Which rows of the Q and G conditions a lower bound can do without

Example 1: thiirene, in 6-31G

Thiirene (C₂H₂S, SMILES C1=CS1, with its heavy atoms numbered from the left). Its nuclei are fixed at these points, in Å:
C1 0 −0.64 0.891
C2 0 0.64 0.891
S 0 0 −0.837
H4 0 −1.596 1.35
H5 0 1.596 1.35
We keep 16 electrons in 28 localized RHF/6-31G orbitals, and freeze 14 core electrons. Filled in Hartree–Fock: 1 = σ(C1–C2), 2 = πx(C1–C2), 3 = σ(C1–S), 4 = σ(C1–H4), 5 = σ(C2–S), 6 = σ(C2–H5), 7 = s(S), 8 = px(S). Empty: 9 = σ*(C1–C2), 10 = πx*(C1–C2), 11 = σ*(C1–S), 12 = σ*(C1–H4), 13 = σ*(C2–S), 14 = σ*(C2–H5). Outer (empty, and beyond the valence shells): 15–18 = s, px, py, pz on C1; 19–22 = s, px, py, pz on C2; 23–26 = s, px, py, pz on S; 27 = s on H4; 28 = s on H5.

H is the Hamiltonian in these orbitals, defined by its integrals rounded to doubles, and E₀ is its lowest singlet energy, in this finite basis and not the continuum. Energies are in millihartree, measured from the Hartree–Fock energy, rounded to −474.22368 hartree. Hartree–Fock means the solution that our iterations reach, which need not be the lowest. Bounds are proved, rounding errors included, and other numbers are only computed. The bounds are rounded outwards, and the windows between them come from the printed numbers, as do percentages. A solve can stop short of its optimum, usually by under 0.1 millihartree, so two solves of the same program can differ slightly.

A lower bound L comes from a semidefinite program that writes H − L as a sum of squares, plus terms that vanish at this electron number and spin. The P, Q and G conditions supply the squares O†O in which O is a sum of terms a_p a_q (P), of terms a†_p a†_q (Q), or of terms a†_p a_q and a constant (G). The T2′ condition supplies (C + u)†(C + u) + (C + v)(C + v)†, whose three-body parts cancel. Here C is a sum of cubic terms a†_p a_q a_r, and u and v are sums of single annihilators. We use the doublet part of T2′, in which C has spin ½ and is a sum of terms E_pq a_r, where E_pq = a†_p↑ a_q↑ + a†_p↓ a_q↓. The dual program minimizes the energy over one- and two-electron density matrices that give the vanishing terms a zero mean and no allowed square a negative one. No real state need have these relaxed density matrices. A square's mean is a quadratic form in its coefficients, so each condition says that this form's matrix has no negative eigenvalue. To write it, we normal-order the terms with respect to Hartree–Fock, and count distinct products of spin-orbital operators as orthonormal.

An upper bound comes from a trial state, for which we try two or more choices of orbitals and starting point, suggested by a rough solve with T2′, and keep the most promising. Apart from the bound, we compute the state's second-order perturbation correction, from a random sample of its terms if there are too many to sum.

A selected-CI trial state of about 2 million determinants in localized orbitals gives E₀ ≤ −265.5, and second-order perturbation theory would lower its energy by 1.8. P, Q and G give E₀ ≥ −356.8, so the window between the bounds is 91.3 wide.

We also impose T2′ on the 2744 index triples pqr with no outer index, and keep it throughout this search. Then E₀ ≥ −328.0, a window of 62.5.

Each of P, Q and G splits into blocks by the spin of O, with a row for each of its orthonormal two-operator terms. The table describes an optimal certificate, apart from its T2′ squares. A block's weight is the sum of its squared coefficients, its rank counts the orthogonal squares that weigh over 1 millihartree, and its slack is the mean of its squares in the trial state. A spin multiplet of squares counts once in the rank, and in full in the weight. With T2′, the ranks can depend on how many squares our solver starts with, and need not be what the optimum requires.
block | rows | rank | weight | slack
singlet P | 406 | 200 | 12000 | 4.5
triplet P | 378 | 160 | 23000 | 5.9
singlet Q | 406 | 16 | 2400 | 4.1
triplet Q | 378 | 0 | under 1 | 0.0
singlet G | 784 | 144 | 22000 | 25.2
triplet G | 784 | 79 | 7900 | 5.1

We now remove rows from Q and G, to make the program smaller. We sort the orbitals into classes: c = 2, 3, 5, 10, 11, 13 (most correlated, with an occupation in the trial state more than 0.04 from Hartree–Fock's); f = 1, 4, 6–8 (other filled); e = 9, 12, 14 (other empty valence); o = 15–28 (outer). The rows c†o of G are the terms a†_p a_q with p in c and q in o, the rows c†o† of Q are the terms a†_p a†_q, and ∗ is any orbital. Each round tries several removals, solves each roughly to find its loss, and keeps the one that loses least per row. We then solve that one accurately, so its bound can differ a little from what the loss suggests. Before solving, we find the rows' weight in the present certificate, and their deletion cost: the mean that the squares would have at the relaxed density matrices, where they now vanish, if we just deleted those terms.

A round's candidates are all such sets of rows, each within one block, that hold over 3.5% of the rows left in Q and G, counting as one any that would remove the same pairs of orbitals from the same block. If we have more than eight to choose from, we try the four with the lowest value of (deletion cost + 0.01 × weight + 0.3)/rows^1.5, and four others at random. We leave out of the tables any whose solve doesn't converge. We stop after 11 rounds, or sooner if our losses reach half the window of P, Q and G, or if a round has fewer than four removals to compare.

Round 1, with 2352 rows of Q and G. We try 8 of the 36 candidates.
removal | rows | weight | deletion cost
(a) c†∗† from triplet Q | 147 | 0.0 | 0.00
(b) f†∗† from triplet Q | 125 | 0.0 | 0.00
(c) o†∗† from triplet Q | 287 | 0.0 | 0.00
(d) ∗†∗† from triplet Q | 378 | 0.0 | 0.00
(e) ∗†f from singlet G | 140 | 1500 | 114
(f) ∗†e from singlet G | 84 | 3300 | 42.7
(g) c†o from triplet G | 84 | 2300 | 3.8
(h) o†o from triplet G | 196 | 580 | 1.0
Losses (here and below, from the unrounded bounds), smallest first: (d) 0.00, (a) 0.00, (b) 0.00, (c) 0.00, (h) 1.2, (g) 4.7, (f) 67.4, (e) 333.
We remove (d), which leaves E₀ ≥ −328.0, a window of 62.5.

Round 2, with 1974 rows of Q and G. We try 8 of the 36 candidates.
removal | rows | weight | deletion cost
(a) c†o† from singlet Q | 84 | 8.1 | 3.6
(b) f†o† from singlet Q | 70 | 14 | 0.26
(c) o†∗† from singlet Q | 301 | 30 | 11.4
(d) f†o from singlet G | 70 | 6400 | 25.1
(e) o†c from singlet G | 84 | 150 | 35.3
(f) c†o from triplet G | 84 | 2300 | 3.8
(g) o†o from triplet G | 196 | 580 | 1.0
(h) o†∗ from triplet G | 392 | 640 | 10.4
Losses, smallest first: (b) 0.48, (g) 1.2, (a) 3.4, (f) 4.7, (c) 6.9, (h) 10.4, (e) 102, (d) 118.
We remove (g), which leaves E₀ ≥ −329.2, a window of 63.7.

Round 3, with 1778 rows of Q and G. We try 8 of the 35 candidates.
removal | rows | weight | deletion cost
(a) f†o† from singlet Q | 70 | 14 | 0.27
(b) o†∗† from singlet Q | 301 | 30 | 11.8
(c) ∗†∗† from singlet Q | 406 | 2400 | 0.00
(d) c†o from singlet G | 84 | 5500 | 20.6
(e) e†∗ from singlet G | 84 | 1200 | 54.5
(f) ∗†c from singlet G | 168 | 3000 | 66.5
(g) f†o from triplet G | 70 | 4000 | 7.7
(h) o†∗ from triplet G | 196 | 43 | 10.9
Losses, smallest first: (a) 0.48, (b) 7.2, (c) 7.2, (g) 7.4, (h) 9.2, (e) 75.8, (d) 120, (f) 356.
We remove (a), which leaves E₀ ≥ −329.7, a window of 64.2.

Round 4, with 1708 rows of Q and G. We try 8 of the 34 candidates.
removal | rows | weight | deletion cost
(a) o†∗† from singlet Q | 231 | 16 | 11.3
(b) ∗†∗† from singlet Q | 336 | 2400 | 0.00
(c) f†∗ from singlet G | 140 | 11000 | 104
(d) o†c from singlet G | 84 | 150 | 35.7
(e) ∗†∗ from singlet G | 784 | 22000 | 1.3
(f) o†∗ from triplet G | 196 | 43 | 11.1
(g) ∗†c from triplet G | 168 | 290 | 6.4
(h) ∗†o from triplet G | 196 | 6600 | 13.2
Losses, smallest first: (g) 6.1, (b) 6.7, (a) 6.7, (f) 9.3, (h) 10.8, (d) 106, (c) 573, (e) 1930.
We remove (b), which leaves E₀ ≥ −336.4, a window of 70.9.

Round 5, with 1372 rows of Q and G. We try 8 of the 27 candidates.
removal | rows | weight | deletion cost
(a) c†∗ from singlet G | 168 | 7900 | 64.3
(b) ∗†c from singlet G | 168 | 3400 | 69.0
(c) c†o from triplet G | 84 | 2700 | 4.6
(d) e†∗ from triplet G | 84 | 130 | 8.2
(e) o†c from triplet G | 84 | 20 | 5.2
(f) o†∗ from triplet G | 196 | 58 | 16.4
(g) ∗†c from triplet G | 168 | 560 | 8.5
(h) ∗†∗ from triplet G | 588 | 10000 | 0.00
Losses, smallest first: (d) 3.3, (e) 6.1, (c) 7.0, (g) 8.8, (f) 15.4, (h) 17.4, (b) 362, (a) 411.
We remove (h), which leaves E₀ ≥ −353.8, a window of 88.3.

Round 6, with 784 rows of Q and G. We try 8 of the 19 candidates.
removal | rows | weight | deletion cost
(a) e†∗ from singlet G | 84 | 1300 | 52.1
(b) o†f from singlet G | 70 | 49 | 48.4
(c) o†e from singlet G | 42 | 120 | 1.4
(d) o†o from singlet G | 196 | 2000 | 12.2
(e) o†∗ from singlet G | 392 | 2300 | 101
(f) ∗†c from singlet G | 168 | 3200 | 68.3
(g) ∗†e from singlet G | 84 | 3300 | 40.6
(h) ∗†∗ from singlet G | 784 | 23000 | 1.2
Losses, smallest first: (c) 2.9, (g) 66.4, (a) 73.4, (b) 137, (f) 469, (d) 2040, (e) 2590, (h) 3130.
We remove (c), which leaves E₀ ≥ −356.7, a window of 91.2.

Round 7, with 742 rows of Q and G. We try 8 of the 18 candidates.
removal | rows | weight | deletion cost
(a) f†o from singlet G | 70 | 7500 | 36.0
(b) f†∗ from singlet G | 140 | 12000 | 110
(c) e†∗ from singlet G | 84 | 1200 | 52.8
(d) o†f from singlet G | 70 | 50 | 48.9
(e) o†o from singlet G | 196 | 1900 | 12.6
(f) o†∗ from singlet G | 350 | 2100 | 102
(g) ∗†o from singlet G | 392 | 15000 | 82.6
(h) ∗†∗ from singlet G | 742 | 22000 | 1.2
Losses, smallest first: (c) 79.3, (d) 140, (a) 168, (b) 1690, (e) 2050, (g) 2580, (f) 2590, (h) 3130.
We remove (c), which leaves E₀ ≥ −436.1, a window of 170.6.

In all, removing 72% of the rows of Q and G has taken the window from 62.5 to 170.6.

Example 2: thioformaldehyde, in 6-31G*

The definitions and methods carry over from above, with every symbol now referring to this example.

Thioformaldehyde (CH₂S, SMILES C=S). Its nuclei are fixed at these points, in Å:
C 0 0 1.023
S 0 0 −0.582
H3 0 −0.922 1.59
H4 0 0.922 1.59
We keep 12 electrons in 30 localized RHF/6-31G* orbitals, and freeze 12 core electrons. Filled in Hartree–Fock: 1 = σ(C–S), 2 = πx(C–S), 3 = σ(C–H3), 4 = σ(C–H4), 5 = s(S), 6 = py(S). Empty: 7 = σ*(C–S), 8 = πx*(C–S), 9 = σ*(C–H3), 10 = σ*(C–H4). Outer (empty, and beyond the valence shells): 11–19 = s, px, py, pz, dxy, dyz, dz², dxz, dx²−y² on C; 20–28 = s, px, py, pz, dxy, dyz, dz², dxz, dx²−y² on S; 29 = s on H3; 30 = s on H4.

Energies are in millihartree, measured from the Hartree–Fock energy, rounded to −436.50490 hartree.

A selected-CI trial state of about 1 million determinants in localized orbitals gives E₀ ≤ −279.9, and second-order perturbation theory would lower its energy by 2.9. P, Q and G give E₀ ≥ −369.2, so the window between the bounds is 89.3 wide.

We also impose T2′ on the 1000 index triples pqr with no outer index, and keep it throughout this search. Then E₀ ≥ −364.0, a window of 84.1.

The table describes an optimal certificate, apart from its T2′ squares.
block | rows | rank | weight | slack
singlet P | 465 | 305 | 28000 | 13.1
triplet P | 435 | 241 | 57000 | 13.2
singlet Q | 465 | 10 | 1300 | 4.2
triplet Q | 435 | 0 | under 1 | 0.0
singlet G | 900 | 131 | 37000 | 34.0
triplet G | 900 | 84 | 16000 | 10.7

We now remove rows from Q and G, to make the program smaller. We sort the orbitals into classes: f = 1–6 (filled); e = 7–10 (empty valence); o = 11–30 (outer). The rows f†o of G are the terms a†_p a_q with p in f and q in o, the rows f†o† of Q are the terms a†_p a†_q, and ∗ is any orbital.

Round 1, with 2700 rows of Q and G. We try 8 of the 32 candidates.
removal | rows | weight | deletion cost
(a) o†∗† from singlet Q | 410 | 27 | 14.3
(b) f†∗† from triplet Q | 159 | 0.0 | 0.00
(c) o†o† from triplet Q | 190 | 0.0 | 0.00
(d) o†∗† from triplet Q | 390 | 0.0 | 0.00
(e) ∗†∗† from triplet Q | 435 | 0.0 | 0.00
(f) ∗†f from singlet G | 180 | 2100 | 270
(g) f†o from triplet G | 120 | 12000 | 22.7
(h) f†∗ from triplet G | 180 | 13000 | 34.4
Losses (here and below, from the unrounded bounds), smallest first: (e) 0.00, (b) 0.00, (c) 0.00, (d) 0.00, (a) 4.9, (g) 12.6, (h) 21.8, (f) 729.
We remove (e), which leaves E₀ ≥ −364.0, a window of 84.1.

Round 2, with 2265 rows of Q and G. We try 8 of the 31 candidates.
removal | rows | weight | deletion cost
(a) f†o† from singlet Q | 120 | 13 | 0.56
(b) f†∗† from singlet Q | 165 | 1300 | 23.4
(c) o†∗† from singlet Q | 410 | 27 | 14.3
(d) ∗†∗† from singlet Q | 465 | 1300 | 0.00
(e) f†∗ from singlet G | 180 | 26000 | 279
(f) o†e from singlet G | 80 | 240 | 8.7
(g) e†o from triplet G | 80 | 1100 | 2.2
(h) o†o from triplet G | 400 | 1700 | 2.6
Losses, smallest first: (a) 0.81, (g) 1.8, (h) 3.3, (c) 4.9, (b) 5.0, (d) 5.0, (f) 31.7, (e) 917.
We remove (a), which leaves E₀ ≥ −364.8, a window of 84.9.

Round 3, with 2145 rows of Q and G. We try 8 of the 29 candidates.
removal | rows | weight | deletion cost
(a) e†∗† from singlet Q | 114 | 24 | 12.8
(b) o†∗† from singlet Q | 290 | 12 | 11.6
(c) ∗†∗† from singlet Q | 345 | 1100 | 0.00
(d) f†o from singlet G | 120 | 21000 | 115
(e) o†o from singlet G | 400 | 6700 | 21.4
(f) e†o from triplet G | 80 | 1100 | 2.3
(g) o†o from triplet G | 400 | 1700 | 2.6
(h) o†∗ from triplet G | 600 | 1700 | 19.7
Losses, smallest first: (f) 1.9, (g) 3.3, (a) 4.0, (b) 4.1, (c) 4.2, (h) 21.2, (e) 290, (d) 422.
We remove (g), which leaves E₀ ≥ −368.1, a window of 88.2.

Round 4, with 1745 rows of Q and G. We try 8 of the 28 candidates.
removal | rows | weight | deletion cost
(a) e†o† from singlet Q | 80 | 4.2 | 4.0
(b) e†∗† from singlet Q | 114 | 25 | 13.4
(c) o†o† from singlet Q | 210 | 8.9 | 8.9
(d) o†∗† from singlet Q | 290 | 13 | 12.9
(e) ∗†∗† from singlet Q | 345 | 1100 | 0.00
(f) ∗†o from singlet G | 600 | 31000 | 146
(g) o†e from triplet G | 80 | 29 | 0.79
(h) ∗†f from triplet G | 180 | 190 | 40.7
Losses, smallest first: (g) 0.92, (a) 2.4, (b) 4.2, (c) 4.5, (d) 4.5, (e) 4.5, (h) 23.0, (f) 1120.
We remove (g), which leaves E₀ ≥ −369.0, a window of 89.1.

Round 5, with 1665 rows of Q and G. We try 8 of the 25 candidates.
removal | rows | weight | deletion cost
(a) e†o† from singlet Q | 80 | 4.1 | 3.9
(b) o†o† from singlet Q | 210 | 8.8 | 8.8
(c) o†∗† from singlet Q | 290 | 13 | 12.8
(d) ∗†∗† from singlet Q | 345 | 1100 | 0.00
(e) e†∗ from singlet G | 120 | 3700 | 139
(f) o†f from singlet G | 120 | 120 | 117
(g) ∗†o from singlet G | 600 | 31000 | 146
(h) o†f from triplet G | 120 | 21 | 20.3
Losses, smallest first: (a) 2.4, (d) 4.5, (b) 4.5, (c) 4.5, (h) 17.0, (e) 266, (f) 329, (g) 1130.
We remove (d), which leaves E₀ ≥ −373.5, a window of 93.6.

Round 6, with 1320 rows of Q and G. We try 8 of the 20 candidates.
removal | rows | weight | deletion cost
(a) o†o from singlet G | 400 | 6800 | 21.1
(b) o†∗ from singlet G | 600 | 7200 | 149
(c) ∗†f from singlet G | 180 | 2500 | 281
(d) ∗†∗ from singlet G | 900 | 38000 | 2.1
(e) f†∗ from triplet G | 180 | 16000 | 46.8
(f) e†o from triplet G | 80 | 380 | 0.76
(g) e†∗ from triplet G | 120 | 440 | 21.8
(h) ∗†f from triplet G | 180 | 190 | 48.9
Losses, smallest first: (f) 1.1, (g) 14.4, (h) 29.8, (e) 30.9, (a) 381, (c) 765, (b) 969, (d) 1390.
We remove (f), which leaves E₀ ≥ −374.7, a window of 94.8.

Round 7, with 1240 rows of Q and G. We try 8 of the 17 candidates.
removal | rows | weight | deletion cost
(a) f†o from singlet G | 120 | 22000 | 119
(b) e†o from singlet G | 80 | 3200 | 13.4
(c) o†f from singlet G | 120 | 120 | 118
(d) o†e from singlet G | 80 | 270 | 10.2
(e) o†o from singlet G | 400 | 6800 | 21.1
(f) o†∗ from singlet G | 600 | 7200 | 149
(g) ∗†∗ from singlet G | 900 | 38000 | 2.1
(h) f†∗ from triplet G | 180 | 15000 | 44.7
Losses, smallest first: (h) 29.8, (d) 34.3, (b) 62.2, (c) 326, (e) 421, (a) 446, (f) 1020, (g) 1440.
We remove (h), which leaves E₀ ≥ −404.5, a window of 124.6.

Round 8, with 1060 rows of Q and G. We try 8 of the 16 candidates.
removal | rows | weight | deletion cost
(a) f†∗ from singlet G | 180 | 22000 | 276
(b) o†e from singlet G | 80 | 370 | 9.9
(c) o†o from singlet G | 400 | 9800 | 20.1
(d) ∗†e from singlet G | 120 | 3900 | 91.1
(e) e†∗ from triplet G | 40 | 0.0 | 0.00
(f) o†f from triplet G | 120 | 0.0 | 0.00
(g) ∗†f from triplet G | 144 | 0.0 | 0.00
(h) ∗†∗ from triplet G | 160 | 0.0 | 0.00
Losses, smallest first: (h) 0.00, (e) 0.00, (f) 0.00, (g) 0.00, (b) 25.2, (d) 191, (c) 796, (a) 1600.
We remove (h), which leaves E₀ ≥ −404.5, a window of 124.6.

Round 9, with 900 rows of Q and G. We try 8 of the 13 candidates.
removal | rows | weight | deletion cost
(a) f†o from singlet G | 120 | 17000 | 123
(b) o†f from singlet G | 120 | 130 | 126
(c) o†e from singlet G | 80 | 370 | 9.9
(d) o†o from singlet G | 400 | 9800 | 20.1
(e) o†∗ from singlet G | 600 | 10000 | 153
(f) ∗†e from singlet G | 120 | 3900 | 91.1
(g) ∗†o from singlet G | 600 | 31000 | 143
(h) ∗†∗ from singlet G | 900 | 37000 | 2.2
Losses, smallest first: (c) 25.2, (f) 191, (b) 324, (a) 454, (d) 830, (e) 1400, (g) 1580, (h) 1900.
We remove (c), which leaves E₀ ≥ −429.7, a window of 149.8.

In all, removing 70% of the rows of Q and G has taken the window from 84.1 to 149.8.